Bounds on the magnetization curve of the spin-1/2 Heisenberg antiferromagnet on a bond-depleted simple cubic lattice, J = (1, 2/3, 2/3, 1/2)

Spins 1/2 sit on an infinite simple cubic lattice with 2/9 of its bonds removed. Its 3D cell has six sites (A1 to A4, B1, B2), and B2(1,0,0) is B2 shifted by (1,0,0) cells. Each cell's 14 bonds form four symmetry classes:
class 1, J₁ = 1: A1–B2(1,0,0), A2–B1, A3–B2, A4–B1(−1,0,0) (making three-site paths)
class 2, J₂ = 2/3: A1–A4(0,1,1), A2–A3(1,0,1) (making dimers)
class 3, J₃ = 2/3: A1–B2, A2–B1(1,0,0), A3–B2(−1,0,0), A4–B1 (making three-site paths)
class 4, J₄ = 1/2: A1–A2, A1–A2(0,1,0), A3–A4, A3–A4(0,1,0) (making chains)
H = Σ J Sᵢ·Sⱼ − h Σ Sᶻᵢ counts each bond once, with ħ = 1. Bound the ground-state energy per site e at every h ≥ 0, and the field h* at which all spins become polarized.

Decimal bounds and ranges are rounded outwards (lower ends down, upper ends up). Gaps and the trial energy's size come from the rounded bounds.

Let c₁, c₂, c₃, c₄ be the mean of ⟨S·S⟩ over each class, and m that of ⟨Sᶻ⟩, which by site letter is m = (2/3)m(A) + (1/3)m(B). Then e = (2/3)c₁ + (2/9)c₂ + (4/9)c₃ + (1/3)c₄ − hm. A piece with total spin T has Tᶻ ≤ T, so any rising line under its levels, plotted against T, is an operator inequality in Tᶻ. Averaged over the piece's symmetry copies, it holds for these means in any state. S₁, S₂, … are a piece's spins as listed, and a sum of spins shares its letter with its quantum number.

The bond A1–B2(1,0,0) has levels −3/4, 1/4 at T = 0, 1, so c₁ ≥ max[−3/4, m(A) + m(B) − 3/4].
The bond A1–A4(0,1,1) likewise gives c₂ ≥ max[−3/4, 2m(A) − 3/4].
The bond A1–B2 likewise gives c₃ ≥ max[−3/4, m(A) + m(B) − 3/4].
The bond A1–A2 likewise gives c₄ ≥ max[−3/4, 2m(A) − 3/4].
(a) On the four-arm star {B1, A2, A4, A2(−1,0,0), A4(1,0,0)}, K = S₂+S₃+S₄+S₅ and T = S₁+K give S₁·K = (1/2)T(T+1) − (1/2)K(K+1) − 3/8. Its lowest level for each T is −1, −3/2, 1 at T = 1/2, 3/2, 5/2, and Tᶻ averages to 4m(A) + m(B). So
  2c₁ + 2c₃ ≥ max[−3/2, 10m(A) + (5/2)m(B) − 21/4].
(b) On the five-arm star {A1, A2, B2, A2(0,1,0), B2(1,0,0), A4(0,1,1)}, K = S₂+…+S₆ and T = S₁+K give S₁·K = (1/2)T(T+1) − (1/2)K(K+1) − 3/8. Its lowest level for each T is −3/4, −5/4, −7/4, 5/4 at T = 0, 1, 2, 3, and Tᶻ averages to 4m(A) + 2m(B). So
  c₁ + c₂ + c₃ + 2c₄ ≥ max[−7/4, 12m(A) + 6m(B) − 31/4].
(c) On the square {A1, A3(1,0,0), B2, B2(1,0,0)} (opposite corners first), K = S₁+S₂, L = S₃+S₄ and T = K+L give K·L = (1/2)T(T+1) − (1/2)L(L+1) − (1/2)K(K+1). Its lowest level for each T is −2, −1, 1 at T = 0, 1, 2, and Tᶻ averages to 2m(A) + 2m(B). So
  2c₁ + 2c₃ ≥ max[−2, 2m(A) + 2m(B) − 2, 4m(A) + 4m(B) − 3].

Minimizing e under these, with c₁ ≤ 1/4, c₂ ≤ 1/4, c₃ ≤ 1/4, c₄ ≤ 1/4, |m(A)| ≤ 1/2 and |m(B)| ≤ 1/2, gives a broken line:
h | optimal c₁, c₂, c₃, c₄ | optimal m(A), m(B) | e ≥
0 to 1/3 | −3/4, −3/4, 0, −1/8 | 0, 0 | −17/24
1/3 to 2/3 | −3/4, −1/3, 0, −1/3 | 5/24, −5/24 | −37/54 − (5/72)h
2/3 to 26/15 | −1/2, −1/3, −1/4, −1/3 | 5/24, 1/24 | −17/27 − (11/72)h
26/15 to 10/3 | −1/4, −5/12, −1/4, −5/12 | 1/6, 1/3 | −55/108 − (2/9)h
above 10/3 | 1/4, 1/4, 1/4, 1/4 | 1/2, 1/2 | 5/12 − (1/2)h
As e is concave in h, and its slope is at least −1/2, only the corners need proof, each by a positive combination of the inequalities:
  h = 0: e = (2/9)c₁ + (1/18)c₂ + (5/18)(c₁ + c₃) + (1/6)(c₁ + c₂ + c₃ + 2c₄) ≥ −1/6 − 1/24 − 5/24 − 7/24 = −17/24
  h = 1/3: e = (1/9)c₁ + (1/9)(c₁ − m(A) − m(B)) + (1/18)(c₂ − 2m(A)) + (5/18)(c₁ + c₃) + (1/6)(c₁ + c₂ + c₃ + 2c₄) ≥ −1/12 − 1/12 − 1/24 − 5/24 − 7/24 = −17/24
  h = 2/3: e = (2/9)(c₁ − m(A) − m(B)) + (2/27)(c₂ − 2m(A)) + (1/27)(c₄ − 2m(A)) + (8/27)(c₁ + c₃) + (4/27)(c₁ + c₂ + c₃ + 2c₄) ≥ −1/6 − 1/18 − 1/36 − 2/9 − 7/27 = −79/108
  h = 26/15: e = (2/9)(c₁ − m(A) − m(B)) + (2/15)(c₂ − 2m(A)) + (7/45)(c₄ − 2m(A)) + (4/45)(c₁ + c₂ + c₃ + 2c₄) + (16/45)(c₁ + c₃ − m(A) − m(B)) ≥ −1/6 − 1/10 − 7/60 − 7/45 − 16/45 = −161/180
  h = 10/3: e = (2/3)(c₁ − m(A) − m(B)) + (2/9)(c₂ − 2m(A)) + (4/9)(c₃ − m(A) − m(B)) + (1/3)(c₄ − 2m(A)) ≥ −1/2 − 1/6 − 1/3 − 1/4 = −5/4

Trial states give upper bounds. In the cone state the spins have azimuth 0° at A1, 180° at A2, 0° at A3, 180° at A4, 0° at B1, 180° at B2 in every cell, and one polar angle θ. So e ≤ −(5/12) sin²θ + (5/12) cos²θ − (1/2)h cos θ, which is least at cos θ = (3/10)h, up to 1.
State 1 has A1, A3 and B1 down and the rest up: c₁ = −1/4, c₂ = −1/4, c₃ = −1/4, c₄ = −1/4 and m = 0, so e ≤ −5/12.
State 2 has all spins up: c₁ = 1/4, c₂ = 1/4, c₃ = 1/4, c₄ = 1/4 and m = 1/2, so e ≤ 5/12 − (1/2)h.

The pieces are added one at a time below. Gaps are relative to 0.416, the size of the trial energy at h = 0. The last column is what the inequalities allow once e is at most the trial energy, before that is rounded.
h | e ≥ from bonds | with (a) | with (b) | with (c) | e ≤ | gap | m over its saturated value
0 | −1.250 | −0.917 | −0.709 | −0.709 | −0.416 (state 1) | 70% | ≤ 0.50
0.5 | −1.250 | −0.917 | −0.720 | −0.720 | −0.435 (cone) | 69% | ≤ 0.58
1 | −1.250 | −0.959 | −0.797 | −0.783 | −0.491 (cone) | 70% | ≤ 0.65
1.5 | −1.250 | −1.021 | −0.894 | −0.859 | −0.585 (cone) | 66% | ≤ 0.73
2 | −1.250 | −1.084 | −0.991 | −0.954 | −0.716 (cone) | 57% | ≤ 0.80
2.5 | −1.250 | −1.146 | −1.088 | −1.065 | −0.885 (cone) | 43% | 0.16 to 0.88
3 | −1.250 | −1.209 | −1.186 | −1.176 | −1.091 (cone) | 20% | 0.31 to 0.95

Above h = 10/3 the lower bound equals the polarized state's energy, so h* ≤ 10/3 < 3.334. The cone is lower than that state up to h = 10/3. So h* = 10/3 exactly.